Temple and Schur bounds for Cr₄ as an open chain of 4

All 4 sites are Cr³⁺ (s = 3/2). H = Σ J Sᵢ·Sⱼ over 3 bonds (model values, cm⁻¹):
J = 20 on 1–2
J = 16 on 3–4
J = 8 on 2–3
Bound E(S), the lowest energy of total spin S, and find the ground state's spin.

Bounds are rounded outwards (lower ones down, upper ones up), and the terms of Schur's sum are rounded up. Errors and differences come from the printed numbers.

With S(…) summing spins, H is H₀ = 20 S₁·S₂ + 16 S₃·S₄ plus V = 8 S₂·S₃. If S(1,2) and S(3,4) have spins a and b, H₀ has Kambe's levels ε = 10 a(a+1) + 8 b(b+1) − 135. Also 8 S₂·S₃ ≥ −8×(3/2)×(3/2 + 1) = −30.

By Weyl, a sector's nth level is at least its nth ε − 30; ρ is this bound for n = 2. Its first Kambe state has ⟨H⟩ = η ≥ E, where each bond of V adds J × projection factors × the dot product of the groups it joins. V's squared elements w to other states follow from 6j symbols, and only nonzero ones are listed. Temple gives E ≥ η − Σw/(ρ − η) if η < ρ. The Schur complement gives E ≥ L if L < ρ and Σ w/(ε − 30 − L) ≤ η − L.

S = 0, 4 multiplets: (a, b) = (0, 0) at ε = −135, (1, 1) at −99, (2, 2) at −27, (3, 3) at 81.
  η = −135 + 0 = −135, and ρ = −129.
  To (1, 1) at −99: w = 8²×75/16 = 300
  Temple: E ≥ −135 − 300/6 ≥ −185.00, worse than Weyl's −165.
  Schur: L = −149.58 works, as 300/20.58 ≤ 14.578 ≤ 14.58.

S = 1, 9 multiplets: (a, b) = (0, 1) at ε = −119, (1, 0) at −115, (1, 1) at −99, (1, 2) at −67, …
  η = −119 + 0 = −119, and ρ = −145.
  To (1, 0) at −115: w = 8²×25/16 = 100
  To (1, 1) at −99: w = 8²×5/8 = 40
  To (1, 2) at −67: w = 8²×5/2 = 160
  Temple fails, as η ≥ ρ.
  Schur: L = −149.02 works, as 100/4.02 + 40/20.02 + 160/52.02 ≤ 24.876 + 1.999 + 3.076 = 29.951 ≤ 30.02. Weyl's −149 is better.

S = 2, 11 multiplets: (a, b) = (1, 1) at ε = −99, (0, 2) at −87, (2, 0) at −75, (1, 2) at −67, …
  η = −99 + 8×(1/2)×(1/2) = −97, and ρ = −117.
  To (0, 2) at −87: w = 8²×3/2 = 96
  To (2, 0) at −75: w = 8²×3/2 = 96
  To (1, 2) at −67: w = 8²×9/20 = 28.8
  To (2, 1) at −59: w = 8²×9/20 = 28.8
  To (2, 2) at −27: w = 8²×21/25 = 53.76
  Temple fails, as η ≥ ρ.
  Schur: L = −122.56 works, as 96/5.56 + 96/17.56 + 28.8/25.56 + 28.8/33.56 + 53.76/65.56 ≤ 17.267 + 5.467 + 1.127 + 0.859 + 0.821 = 25.541 ≤ 25.56.

Diagonalization certifies −142.8245 ≤ E(0) ≤ −142.8244. Errors from that upper end, relative to η − E ≈ −135 + 142.8244 = 7.8244, with Schur and Ritz keeping the lowest Kambe states exactly:
  Weyl: ≥ −165 (283%)
  Temple: ≥ −185.00 (539%)
  1 state: ≥ −149.58 (86%), ≤ −135 (100%)
  2 states: ≥ −142.877 (0.67%), ≤ −142.57 (3.3%)
  3 states: ≥ −142.8245 (<0.01%), ≤ −142.8238 (<0.01%)
Second-order perturbation theory, −135 − 300/36 ≈ −143.33, is too low by 6.5% of η − E.

For other spins Weyl gives E(3) ≥ −97 from (1, 2), E(4) ≥ −57 from (2, 2), E(5) ≥ −9 from (2, 3), and no less for the rest. That leaves S = 0 and 1 open. With every sector diagonalized, E(0) ≤ −142.8244 and any other spin has E ≥ −132.009, so 0 is lowest, by at least 10.8154 cm⁻¹.